Quantum Max Cut on a graph with 8 vertices and 12 edges

On 8 qubits, hᵢⱼ = (1 − SWAPᵢⱼ)/2 projects on a singlet. Bound the top eigenvalue λ of Σ hᵢⱼ over the 12 edges 1–2, 1–6, 2–3, 2–5, 3–4, 4–5, 4–7, 4–8, 5–6, 6–7, 6–8, 7–8.

Bounds are rounded outwards (lower ones down, upper ones up). Percentages come from the printed bounds, and the share of λ that the matching achieves is rounded down.

Any state's score bounds λ from below. A maximum cut, {1,3,5,7,8} | {2,4,6}, misses 7–8, and scores 11/2 as a product state. Singlets on the matching 1–6, 2–5, 3–4, 7–8 leave 1/4 on the other edges, and score 4 + 8/4 = 6.

From above, a star of d edges has Σh ≤ (d+1)/2, so the positive parts of 2⟨h⟩ − 1 form a fractional matching. Its dual, yᵢ + yⱼ ≥ 1 with y = 1 on {2,4,6,7} (0 elsewhere), gives λ ≤ (12 + 4)/2 = 8.

Squares of Hermitian operators are nonnegative, and expand by h² = h and {hᵢⱼ, hᵢₖ} = (hᵢⱼ + hᵢₖ − hⱼₖ)/2. Images are under the 4 symmetries generated by (7 8) and (1 3)(4 6).
  (2 − (h₁₂ + h₂₃ + h₂₅))² = 4 − 2(h₁₂ + h₂₃ + h₂₅) − 0.5(h₁₃ + h₁₅ + h₃₅), weight 48
  (4 − 2(h₁₆ + h₅₆) − (h₆₇ + h₆₈))² = 16 − 8(h₁₆ + h₅₆) − 4.5(h₆₇ + h₆₈) − 2h₁₅ − (h₁₇ + h₁₈ + h₅₇ + h₅₈) − 0.5h₇₈, weight 12, 2 images
  (3 − 2(h₄₇ + h₄₈ + h₇₈))² = 9 − 6(h₄₇ + h₄₈ + h₇₈), weight 7, 2 images
The weighted sum is ≥ 0, with constant 48×4 + 2×12×16 + 2×7×9 = 702. Dropping non-edges, each coefficient of −h should reach 96:
  1–2, 2–3: 48×2 = 96
  1–6, 3–4: 12×8 = 96
  2–5: 48×2 = 96
  4–5, 5–6: 12×8 = 96
  4–7, 4–8, 6–7, 6–8: 12×4.5 + 7×6 = 96
  7–8: 2×12×0.5 + 2×7×6 = 96
So λ ≤ 702/96 = 7.3125.

Diagonalization certifies 6.89047 ≤ λ ≤ 6.89048. Measured from the lower end, the stars are 16% off and these squares 6.1%. At level k of a hierarchy, a semidefinite program finds the best sum of squares of degree-k polynomials in Paulis or swaps:
  Pauli level 1 (14 moments): λ ≤ 10.5001, 52% off
  swap level 1 (89 moments): λ ≤ 6.9898, 1.4% off
  Pauli level 2 (89 moments): λ ≤ 6.9303, 0.58% off
  swap level 1 plus products of two edges (193 moments, 0.2 s): λ ≤ 6.89048, <0.001% off

Uncertified ⟨h⟩ at swap level 1 (in brackets, the top eigenstate), for one edge of each symmetry class: 0.66 (0.67) on 1–2, 0.68 (0.61) on 1–6, 0.65 (0.63) on 2–5, 0.63 (0.60) on 4–5, 0.50 (0.63) on 4–7, 0.40 (0.00) on 7–8.

Total spin 4 scores 0. For each lower total spin S, the top eigenvalue, and its bound from swap level 1 with ⟨hS²⟩ = S(S+1)⟨h⟩ imposed:
  S = 3, irrep [7,1], dimension 8 − 1 = 7: x/2 ≈ 3.062, where x³ − 10x² + 27x − 20 = 0; bound 3.063
  S = 2, irrep [6,2], dimension 28 − 8 = 20: 5.371; bound 5.419
  S = 1, irrep [5,3], dimension 56 − 28 = 28: 6.890; bound 6.923
  S = 0, irrep [4,4], dimension 70 − 56 = 14: x/2 ≈ 6.879, where x³ − 30x² + 288x − 888 = 0; bound 6.881
Only S = 1 has a bound reaching λ.

By the printed squares alone, the matching achieves 6/7.3125 ≥ 82.0% of λ.